Critical couplings of the finite-range well (1 − r²)/r^(3/2) in two dimensions, from Birman–Schwinger traces

In the continuum in two dimensions, H = −∇² − g v(r) (ħ = 1, mass ½), with v(r) = (1 − r²)/r^(3/2) for r < 1 and v = 0 beyond. Bound states with |m| = 1 appear at couplings g₁ < g₂ < …. Bound the first two from the sums Tₙ = Σⱼ gⱼ⁻ⁿ, then repeat for |m| = 2 and for |m| = 3.

Bounds are rounded outwards (lower ones down, upper ones up). Percentages come from the printed numbers.

At zero energy the radial function is r f, with f″ + 3f′/r = −g v f and f(0) = 1. It joins 1/r at r = 1 when the Jost function D(g) = f(1) + f′(1)/2 vanishes. In f = Σ(−g)ⁿfₙ, with f₀ = 1, the step from v fₙ to fₙ₊₁ turns r^p into r^(p+2)/((p + 2)(p + 4)). With D = Σ(−g)ⁿdₙ, so that dₙ₊₁ = ∫₀¹ r v fₙ dr/2:

v f₀ = 1/r^(3/2) − √r
f₁ = 4√r/5 − 4r^(5/2)/45
d₁ = 1 − 1/5 = 4/5 = 0.8
v f₁ = 4/(5r) − 8r/9 + 4r³/45
f₂ = 4r/15 − 8r³/135 + 4r⁵/1575
d₂ = 2/5 − 4/27 + 2/225 = 176/675 ≈ 0.2607407
v f₂ = 4/(15√r) − 44r^(3/2)/135 + 292r^(7/2)/4725 − 4r^(11/2)/1575
f₃ = 16r^(3/2)/315 − 16r^(7/2)/945 + 1168r^(11/2)/779625 − 16r^(15/2)/448875
d₃ = 4/45 − 44/945 + 292/51975 − 4/23625 = 12416/259875 ≈ 0.04777682
v f₃ = 16/315 − 64r²/945 + 14368r⁴/779625 − 4544r⁶/2962575 + 16r⁸/448875
f₄ = 2r²/315 − 8r⁴/2835 + 898r⁶/2338875 − 284r⁸/14812875 + 2r¹⁰/6733125
d₄ = 4/315 − 8/945 + 3592/2338875 − 284/2962575 + 4/2244375 = 1260836/222193125 ≈ 0.005674505
d₅ ≈ 0.0004746364, d₆ ≈ 0.00002954303

Decimals are shown rounded, and later steps use unrounded values. D is the determinant Π(1 − g/gⱼ) of a positive kernel, so T₁ = d₁, T₂ = d₁T₁ − 2d₂, and so on by Newton's identities:

T₂ = 16/25 − 352/675 = 16/135 ≈ 0.1185185
T₃ = 64/675 − 704/3375 + 12416/86625 = 512/17325 ≈ 0.02955267
T₄ = 2048/86625 − 2816/91125 + 49664/1299375 − 5043344/222193125 = 100144/12119625 ≈ 0.008262962
T₅ ≈ 0.002400800, T₆ ≈ 0.0007079987

Positivity means Tₙ^(−1/n) < g₁ < Tₙ₋₁/Tₙ. By Bonferroni's inequalities, the first zero of D cut off at order n is a lower bound for odd n and an upper one for even n. A validated node count gives 3.35432 < g₁ < 3.35433, and brackets give each printed bound's relative error, from the middle of that interval.

n | Tₙ^(−1/n) | Tₙ₋₁/Tₙ | zero at order n
1 | 1.25 (63%) | none | 1.25 (63%)
2 | 2.90 (14%) | 6.75 (101%) | none
3 | 3.23 (3.7%) | 4.02 (20%) | 2.18 (35%)
4 | 3.316 (1.1%) | 3.58 (6.7%) | none
5 | 3.341 (0.40%) | 3.442 (2.6%) | 3.00 (11%)
6 | 3.3496 (0.14%) | 3.391 (1.1%) | 3.66 (9.1%)

Four traces also define a 2×2 Ritz problem, (T₁ − gT₂)(T₃ − gT₄) = (T₂ − gT₃)², or g² − 29.33196g + 90.56308 = 0. Its roots G₁ ≈ 3.50677 and G₂ ≈ 25.825 give g₁ ≤ 3.51, 1.4 times closer than T₃/T₄, and g₂ ≤ 25.9. Taking G₂⁻⁴ ≈ 2.25×10⁻⁶ out of T₄ raises that trace's bound from 3.31677 to g₁ ≥ 3.31700, which removes 0.61% of its error. Taking G₁⁻³ ≈ 0.023189 out of T₃ gives g₂ ≥ 5.39, which is 28% below the node count's g₂ ≈ 7.4762.

For |m| = 2, the divisor is (p + 2)(p + 6) and D = f(1) + f′(1)/4:
v f₀ = 1/r^(3/2) − √r
f₁ = 4√r/9 − 4r^(5/2)/65
d₁ = 1/2 − 1/10 = 2/5 = 0.4
v f₁ = 4/(9r) − 296r/585 + 4r³/65
f₂ = 4r/45 − 296r³/12285 + 4r⁵/2925
d₂ = 1/9 − 74/1755 + 1/325 = 632/8775 ≈ 0.07202279
v f₂ = 4/(45√r) − 1388r^(3/2)/12285 + 1564r^(7/2)/61425 − 4r^(11/2)/2925
f₃ = 16r^(3/2)/1485 − 5552r^(7/2)/1289925 + 6256r^(11/2)/12837825 − 16r^(15/2)/1009125
d₃ = 2/135 − 694/85995 + 782/675675 − 2/43875 = 185792/23648625 ≈ 0.007856355
d₄ ≈ 0.0005887084
T₂ = 4/25 − 1264/8775 = 28/1755 ≈ 0.01595442
T₃ = 56/8775 − 1264/43875 + 185792/7882875 = 8/7007 ≈ 0.001141715
T₄ = 16/35035 − 17696/15400125 + 371584/118243125 − 99555992/42277291875 ≈ 0.00009531299
Then g² − 91.68723g + 930.8942 = 0, so 10.12 ≤ g₁ ≤ 11.7 and, from T₃, 12.5 ≤ g₂ ≤ 80.1.

For |m| = 3, the divisor is (p + 2)(p + 8) and D = f(1) + f′(1)/6:
v f₀ = 1/r^(3/2) − √r
f₁ = 4√r/13 − 4r^(5/2)/85
d₁ = 1/3 − 1/15 = 4/15 ≈ 0.2666667
v f₁ = 4/(13r) − 392r/1105 + 4r³/85
f₂ = 4r/91 − 392r³/29835 + 4r⁵/4675
d₂ = 2/39 − 196/9945 + 2/1275 = 1648/49725 ≈ 0.03314228
d₃ ≈ 0.002570260, d₄ ≈ 0.0001404523
T₂ = 16/225 − 3296/49725 = 16/3315 ≈ 0.004826546
T₃ = 64/49725 − 6592/745875 + 34099328/4422292875 = 128/800415 ≈ 0.0001599170
T₄ ≈ 0.0000426445448 − 0.0001599627514 + 0.0006854026776 − 0.0005618090716 ≈ 6.275399×10⁻⁶
Then g² − 191.2162g + 4103.673 = 0, so 19.9 ≤ g₁ ≤ 24.7 and, from T₄, 23.0 ≤ g₂ ≤ 167.

In these two cases node counts give g₁ ≈ 10.515 and 21.391, and g₂ ≈ 17.615 and 31.476, so g₂/g₁ goes from 2.23 to 1.68 and 1.47. Bargmann's 1/T₁ now falls short of g₁ by 76% and 82%, and T₂^(−1/2) by 25% and 33%. These intervals don't order the second |m| = 1 level and the first |m| = 3 level, which the node count puts at g ≈ 7.4762 and 21.391.